Two-electron density-matrix bounds for HMgBeH with Mg–H2 at 2.5 Å, (6e, 10o)

The model geometry is linear, with these bond lengths in Å: Mg–Be 2.50; Be–H1 1.35; Mg–H2 1.72. From there Mg–H2 is set to 2.5 Å, the pieces moving rigidly. H is the Coulomb Hamiltonian of 6 electrons in the 10 natural orbitals of a ¹A₁ CASSCF/def2-SVP solution, with 6 inner orbitals (4 a₁, 1 b₁, 1 b₂) kept full. This finite model is defined by its integrals in double precision, and its lower bounds say nothing about the continuum.

Orbitals (C2v labels; main atomic weights; outer means beyond the valence shells):
1 (a₁): σ(Be–H1); H1 1s 72%, Be 2s 17%
2 (a₁): σ(Mg–Be, Mg–H2); Mg 3s 56%, Be 2s 22%
3 (a₁): σ(Mg–Be, Mg–H2); H2 1s 54%, Mg 3p 19%
4 (a₁): σ*(Mg–H2); Mg 3s 33%, H2 1s 31%, Mg 3p 22%
5 (b₁), 6 (b₂): π(Mg–Be); Be 2p 58%, Mg 3p 27%, non-valence 15%
7 (a₁): σ*(Mg–Be, Be–H1); Mg 3p 34%, Be 2s 32%, H1 1s 18%
8 (a₁): σ*(Mg–Be, Be–H1); Be 2p 66%, Mg 3p 21%
9 (b₁), 10 (b₂): outer H1 pπ

The determinant Φ with occupations |2220000000⟩ lies at −215.2213 hartree. E is H's lowest singlet eigenvalue, in millihartree (mEh) from there, and −E will be called the correlation energy. How closely does each positivity condition bound E, and what does it forbid?

Energy bounds are rounded outwards (lower ones down, upper ones up). The gaps and percentages that follow come from the printed numbers, and are rounded down where marked ≥.

⟨H⟩ is linear in the one- and two-electron density matrices (the moments), so its minimum under conditions that every state obeys is a lower bound, here certified in interval arithmetic. The minimizing moments are called the optimum. With annihilators a, occupations n = a†a and their total N, ⟨B†B⟩ ≥ 0 for any linear combination B of monomials aa (D), a†a† (Q) or a†a (G). For aaa (T1) or a†aa (T2), the three-electron terms cancel in ⟨B†B + BB†⟩ ≥ 0. The moments are spin-invariant, and obey the sum rules ⟨X(N − 6)⟩ = ⟨XS_z⟩ = 0 for X = 1 or a†a. So the 6 electrons form 6 singlet and 9 triplet pairs, and the 14 holes 28 and 63. The 890 distinct moments fill blocks of these sizes.
operators | A₁ | A₂ | B₁ | B₂
D, Q, spin 0 | 27 | 4 | 12 | 12
D, Q, spin 1 | 17 | 4 | 12 | 12
G, spin 0 | 44 | 8 | 24 | 24
G, spin 1 | 44 | 8 | 24 | 24
T1, spin 1/2 | 118 | 48 | 82 | 82
T1, spin 3/2 | 32 | 24 | 32 | 32
T2, spin 1/2 | 360 | 144 | 248 | 248
T2, spin 3/2 | 150 | 72 | 114 | 114

H couples Φ by V = 94 mEh to a function with occupations |2202000000⟩ that lies Δ = 545 above it, so those two alone reach about Δ/2 − √(V² + Δ²/4) = −16. Full CI (1,378 ¹A₁ functions) gives a state Ψ with the leading weights |2220000000⟩ 0.900, |2202000000⟩ 0.031, |2112000000⟩ 0.011, |2110200000⟩ 0.0066, |2110020000⟩ 0.0066, |2020200000⟩ 0.0056 and occupations 1.973, 1.928, 1.893, 0.102, 0.031, 0.031, 0.019, 0.014, 0.004, 0.004. Ψ proves E ≤ −73.2619 and is numerically exact, so a lower bound's gap to that is its own slack. Among cheaper upper bounds, CISD (97 functions) gives −68.9, CISDT (360 functions) gives −69.1 and CISDTQ (858 functions) gives −73.192.

In the ladder, Pauli caps each spin orbital at one electron. An eigenvalue is the least value of a condition's mean square over B with coefficients of norm 1, and the last column has those below −10⁻⁵ of the next two conditions, at each optimum.
conditions | E ≥ | gap | gap over −E | seconds | eigenvalues
D | −1883 | 1809.7381 | 2470% | 0.4 | Q −2.0, G −6.0
D+Pauli | −1311 | 1237.7381 | 1689% | 0.4 | Q −1.0, G −3.1
DQ | −249.0 | 175.7381 | 240% | 0.4 | G −1.1, T1 −0.48
DG | −78.56 | 5.2981 | 7.2% | 0.6 | Q −0.024, T1 −0.025
DQG | −76.98 | 3.7181 | 5.1% | 0.6 | T1 −0.0061, T2 −0.014
DQG+T1 | −75.87 | 2.6081 | 3.6% | 1.3 | T2 −0.0071
DQG+T2 | −73.3110 | 0.0491 | 0.067% | 10 | T1 −0.00001
DQG+T1+T2 | −73.3094 | 0.0475 | 0.065% | 11 | –

D alone lets orbital 1 [σ(Be–H1)] hold 2.95 electrons, and Pauli closes 32% of the D gap.

The D+Pauli optimum violates Q, for example on orbital 1 [σ(Be–H1)]. For B = a†₁↑a†₁↓, B†B = (1−n₁↑)(1−n₁↓) = 1 − n₁↑ − n₁↓ + n₁↑n₁↓ has the mean 0.013 in Ψ, but −0.937 in that optimum. In all, Q closes 86% of the D+Pauli gap. Imposing this inequality alone gives E ≥ −1018, or 28% of the gain from Q.

The DQ optimum violates G, for example on orbitals 1 [σ(Be–H1)] and 2 [σ(Mg–Be, Mg–H2)]. For B = a†₁↑a₂↓, B†B = (1−n₁↑)n₂↓ = n₂↓ − n₁↑n₂↓ has the mean 0.013 in Ψ, but −0.093 in that optimum. In all, G closes 98% of the DQ gap. Imposing this inequality alone gives E ≥ −247.7, or 0.8% of the gain from G. All of G on these 2 orbitals gives E ≥ −246.9, or 1.2% of that gain.

The DG optimum violates Q, for example on orbitals 2, 3 [σ(Mg–Be, Mg–H2)] and 4 [σ*(Mg–H2)]. Take B₁ = a†₄↑a†₄↓, B₂ = a†₃↑a†₃↓, B₃ = a†₂↑a†₃↓ and B₄ = a†₂↓a†₃↑.
rounded mean of | Ψ | DG
B₁†B₁ = (1−n₄↑)(1−n₄↓) = 1 − n₄↑ − n₄↓ + n₄↑n₄↓ | 0.9456 | 0.9431
B₂†B₂ = (1−n₃↑)(1−n₃↓) = 1 − n₃↑ − n₃↓ + n₃↑n₃↓ | 0.0376 | 0.0436
B₃†B₃ = (1−n₂↑)(1−n₃↓) = 1 − n₂↑ − n₃↓ + n₂↑n₃↓ | 0.0174 | 0.0252
B₄†B₄ = (1−n₂↓)(1−n₃↑) = 1 − n₂↓ − n₃↑ + n₂↓n₃↑ | 0.0174 | 0.0252
B₁†B₂ = a₄↓a₄↑a†₃↑a†₃↓ = a†₃↑a†₃↓a₄↓a₄↑ | −0.1728 | −0.1797
B₁†B₃ = a₄↓a₄↑a†₂↑a†₃↓ = a†₂↑a†₃↓a₄↓a₄↑ | 0.0739 | 0.0654
B₁†B₄ = a₄↓a₄↑a†₂↓a†₃↑ = a†₂↓a†₃↑a₄↓a₄↑ | −0.0739 | −0.0654
B₂†B₃ = −(1 − n₃↓)a†₂↑a₃↑ | −0.0067 | 0.0003
B₂†B₄ = (1 − n₃↑)a†₂↓a₃↓ | 0.0067 | −0.0003
B₃†B₄ = a₃↓a₂↑a†₂↓a†₃↑ = a†₂↓a†₃↑a₃↓a₂↑ | −0.0154 | −0.0081
For B = B₁ + 4B₂ − 2B₃ + 2B₄, the last column gives ⟨B†B⟩ = 0.9431 + 16×0.0436 + 4×0.0252 + 4×0.0252 − 8×0.1797 − 4×0.0654 − 4×0.0654 − 16×0.0003 − 16×0.0003 + 8×0.0081 = −0.0633, against 0.0504 in Ψ. In all, Q closes 30% of the DG gap. Imposing this 4×4 block alone gains next to nothing. All of Q on these 3 orbitals gives E ≥ −78.14, or 27% of the gain from Q.

The DQG optimum violates T1, for example on orbitals 1 [σ(Be–H1)], 2, 3 [σ(Mg–Be, Mg–H2)] and 4 [σ*(Mg–H2)]. Take B₁ = a₄↑a₃↑a₁↑ and B₂ = a₄↑a₃↑a₂↑ (braces are anticommutators).
rounded mean of | Ψ | DQG
{B₁†, B₁} = n₁↑n₃↑n₄↑ + (1−n₁↑)(1−n₃↑)(1−n₄↑) = 1 − n₁↑ − n₃↑ − n₄↑ + n₁↑n₃↑ + n₁↑n₄↑ + n₃↑n₄↑ | 0.0117 | 0.0092
{B₂†, B₂} = n₂↑n₃↑n₄↑ + (1−n₂↑)(1−n₃↑)(1−n₄↑) | 0.0003 | −0.0002
{B₁†, B₂} = [n₃↑n₄↑ − (1−n₃↑)(1−n₄↑)]a†₁↑a₂↑ = −(1 − n₃↑ − n₄↑)a†₁↑a₂↑ | −0.0006 | −0.0026
The last column's −0.0002 for B₂ is already impossible, and the cross term makes it worse. For B = B₁ + 3B₂, ⟨B†B + BB†⟩ = 0.0092 − 9×0.0002 − 6×0.0026 = −0.0082, against 0.0108 in Ψ. In all, T1 closes 30% of the DQG gap. Imposing this 2×2 block alone gives E ≥ −76.96, or 1.8% of the gain from T1. All of T1 on these 4 orbitals gives E ≥ −76.79, or 17% of that gain.

The DQG optimum violates T2, for example on orbitals 2, 3 [σ(Mg–Be, Mg–H2)]. For B = a†₂↓a₃↑a₂↑, {B†, B} = n₂↑(1−n₂↓)n₃↑ + (1−n₂↑)n₂↓(1−n₃↑) = n₂↓ − n₂↑n₂↓ + n₂↑n₃↑ − n₂↓n₃↑ has the mean 0.0007 in Ψ, but −0.0013 in that optimum. In all, T2 closes 99% of the DQG gap. Imposing this inequality alone gives E ≥ −76.96, or 0.5% of the gain from T2. All of T2 on these 2 orbitals gives E ≥ −76.96, or 0.5% of that gain.

T2 closes 98% of the DQG+T1 gap. Its eigenvalue −0.0071 at that optimum belongs to B = 0.33 a†₂↓a₃↓a₃↑ + 0.33 a†₂↓a₃↓a₂↑ + 0.25 n₂↓a₂↑ − 0.21 a†₃↓a₃↑a₂↓ + 0.20 n₂↓a₃↑ + …

The optima's moments, here and above, are uncertified. In this selection, n with no arrow counts both spins, and S is an orbital's spin.
rounded mean of | Ψ | DQG+T1+T2 | DQG+T1 | DQG | DQ
n₁ | 1.973 | 1.972 | 1.971 | 1.971 | 1.550
n₂ | 1.928 | 1.928 | 1.927 | 1.924 | 1.317
n₃ | 1.893 | 1.892 | 1.879 | 1.875 | 1.105
n₄ | 0.102 | 0.102 | 0.107 | 0.109 | 0.934
n₅, n₆ | 0.031 | 0.032 | 0.036 | 0.038 | 0.388
n₇ | 0.019 | 0.019 | 0.021 | 0.022 | 0.155
n₈ | 0.014 | 0.014 | 0.015 | 0.016 | 0.088
n₉, n₁₀ | 0.004 | 0.004 | 0.005 | 0.005 | 0.038
a†₄↑a†₄↓a₃↓a₃↑ | −0.173 | −0.173 | −0.177 | −0.181 | −0.031
a†₅↑a†₅↓a₂↓a₂↑ | −0.077 | −0.077 | −0.081 | −0.083 | −0.109
a†₄↑a†₄↓a₂↓a₂↑ | −0.065 | −0.065 | −0.064 | −0.078 | −0.015
S₂·S₃ | −0.023 | −0.023 | −0.019 | −0.014 | 0.020

So −73.3094 ≤ E ≤ −73.2619. CISD provably holds at least 68.9/76.98 ≥ 89.5% of the correlation energy by DQG, and 68.9/73.3094 ≥ 93.9% by DQG+T1+T2.